An SU(N) antiferromagnet on a graph of seven sites and ten bonds

Each site has one of N colours A, B, …, and Pᵢⱼ swaps two sites. Enclose the lowest eigenvalue E₀ of
  (a) H = P₁₂ + 2P₂₃ + 2P₂₄ + 2P₂₅ + 2P₃₆ + 2P₃₇ + 2P₄₆ + 2P₄₇ + 2P₅₆ + 2P₅₇, with N = 4
  (b) H = 4P₁₂ + P₂₃ + P₂₄ + P₂₅ + P₃₆ + P₃₇ + 2P₄₆ + 2P₄₇ + 2P₅₆ + 2P₅₇, with N = 3
  (c) H = P₁₂ + 3P₂₃ + 3P₂₄ + 3P₂₅ + P₃₆ + P₃₇ + P₄₆ + P₄₇ + P₅₆ + P₅₇, with N = 4
  (d) H = P₁₂ + P₂₃ + P₂₄ + P₂₅ + P₃₆ + P₃₇ + P₄₆ + P₄₇ + P₅₆ + P₅₇, with N = 4

Bounds are rounded outwards (lower ones down, upper ones up). Percentages come from the rounded numbers as printed.

(a) Each swap is ±1, so E₀ ≥ −19. A group of sites is classified by Young diagrams of at most N rows, written by their row lengths. The sum of the swaps of a new site with the group equals the content of the new box, its column minus its row (Jucys and Murphy). Too few colours forbid the lowest contents. The swaps of two new sites with a group add up to their two contents minus their own swap, which must be 1 if their boxes share a row and −1 if they share a column. Split H into the left sides of
  (1/2)(P₂₃ + P₂₄ + P₂₅ + P₃₆ + P₄₆ + P₅₆) ≥ −2: adding 2 and 6 to {3, 4, 5} gives at least 1 − 3 − 1 from (1, 1, 1), −2 − 3 + 1 from (2, 1), −1 + 0 − 1 from (3)
  (1/2)(P₂₃ + P₂₄ + P₂₅ + P₃₇ + P₄₇ + P₅₇) ≥ −2: adding 2 and 7 to {3, 4, 5} gives at least 1 − 3 − 1 from (1, 1, 1), −2 − 3 + 1 from (2, 1), −1 + 0 − 1 from (3)
  P₁₂ + P₂₃ + P₂₄ + P₂₅ ≥ −3: site 2's box has content at least 1 − N = −3
  (3/2)(P₃₆ + P₄₆ + P₅₆ + P₃₇ + P₄₇ + P₅₇) ≥ −6: adding 6 and 7 to {3, 4, 5} gives at least 1 − 3 − 1 from (1, 1, 1), −2 − 3 + 1 from (2, 1), −1 + 0 − 1 from (3)
The shared terms add up: 1/2 + 1/2 + 1 = 2 for P₂₃, P₂₄, P₂₅; 1/2 + 3/2 = 2 for P₃₆, P₄₆, P₅₆, P₃₇, P₄₇, P₅₇. So E₀ ≥ −13.

For an upper bound, take the antisymmetric states of colours ABD on sites 1, 2 and 4; ABCD on sites 3, 5, 6 and 7. A swap is −1 within a group, and between groups its mean is the chance that the two colours agree. So ⟨H⟩ = −1 + 2·(1/4) + 2·(−1) + 2·(1/4) + 2·(−1) + 2·(−1) + 2·(1/4) + 2·(1/4) + 2·(−1) + 2·(−1) = −9.

Hence −13 ≤ E₀ ≤ −9, a gap of 29% of the trial energy's depth below the spectrum's mean (at 19/4).

(b) Each swap is ±1, so E₀ ≥ −17. Split H into the left sides of
  P₁₂ + P₂₃ + P₂₄ + P₂₅ ≥ −2: site 2's box has content at least −2
  P₄₆ + P₄₇ + P₅₆ + P₅₇ ≥ −2: adding 4 and 5 to {6, 7} gives at least 1 − 2 − 1 from (1, 1), −1 + 0 − 1 from (2)
  P₃₆ + P₄₆ + P₅₆ + P₃₇ + P₄₇ + P₅₇ ≥ −3: adding 6 and 7 to {3, 4, 5} gives at least 1 + 2 − 1 from (1, 1, 1), 0 − 2 − 1 from (2, 1), −1 + 0 − 1 from (3)
  3P₁₂ ≥ −3
Here 3 + 1 = 4 for P₁₂; 1 + 1 = 2 for P₄₆, P₄₇, P₅₆, P₅₇. So E₀ ≥ −10.

For an upper bound, take the antisymmetric states of colours ABC on sites 1, 2 and 3; AC on sites 4 and 6; BC on sites 5 and 7. So ⟨H⟩ = 4·(−1) − 1 + 1/3 + 1/3 + 1/3 + 1/3 + 2·(−1) + 2·(1/4) + 2·(1/4) + 2·(−1) = −20/3 ≤ −6.6666.

Hence −10 ≤ E₀ ≤ −6.6666, a gap of 27% of the trial energy's depth below the spectrum's mean (at 17/3). Numerically (uncertified) E₀ ≈ −8.7070, so the upper bound has 61% of the slack.

(c) Each swap is ±1, so E₀ ≥ −16. Split H into the left sides of
  P₂₃ + P₂₄ + P₂₅ + P₃₆ + P₄₆ + P₅₆ ≥ −4: adding 2 and 6 to {3, 4, 5} gives at least 1 − 3 − 1 from (1, 1, 1), −2 − 3 + 1 from (2, 1), −1 + 0 − 1 from (3)
  P₂₃ + P₂₄ + P₂₅ + P₃₇ + P₄₇ + P₅₇ ≥ −4: adding 2 and 7 to {3, 4, 5} gives at least 1 − 3 − 1 from (1, 1, 1), −2 − 3 + 1 from (2, 1), −1 + 0 − 1 from (3)
  P₁₂ + P₂₃ + P₂₄ + P₂₅ ≥ −3: site 2's box has content at least −3
Here 1 + 1 + 1 = 3 for P₂₃, P₂₄, P₂₅. So E₀ ≥ −11.

For an upper bound, take the antisymmetric states of colours ABCD on sites 1, 2, 4 and 5; ABC on sites 3, 6 and 7. So ⟨H⟩ = −1 + 3·(1/4) + 3·(−1) + 3·(−1) − 1 − 1 + 1/4 + 1/4 + 1/4 + 1/4 = −29/4 = −7.25.

Hence −11 ≤ E₀ ≤ −7.25, a gap of 33% of the trial energy's depth below the spectrum's mean (at 4).

(d) Each swap is ±1, so E₀ ≥ −10. Split H into the left sides of
  P₁₂ + P₂₃ + P₂₄ + P₂₅ ≥ −3: site 2's box has content at least −3
  P₃₆ + P₄₆ + P₅₆ + P₃₇ + P₄₇ + P₅₇ ≥ −4: adding 6 and 7 to {3, 4, 5} gives at least 1 − 3 − 1 from (1, 1, 1), −2 − 3 + 1 from (2, 1), −1 + 0 − 1 from (3)
So E₀ ≥ −7.

For an upper bound, take the antisymmetric states of colours ABC on sites 1, 2 and 3; ABCD on sites 4, 5, 6 and 7. So ⟨H⟩ = −1 − 1 + 1/4 + 1/4 + 1/4 + 1/4 − 1 − 1 − 1 − 1 = −5.

Hence −7 ≤ E₀ ≤ −5, a gap of 27% of the trial energy's depth below the spectrum's mean (at 5/2).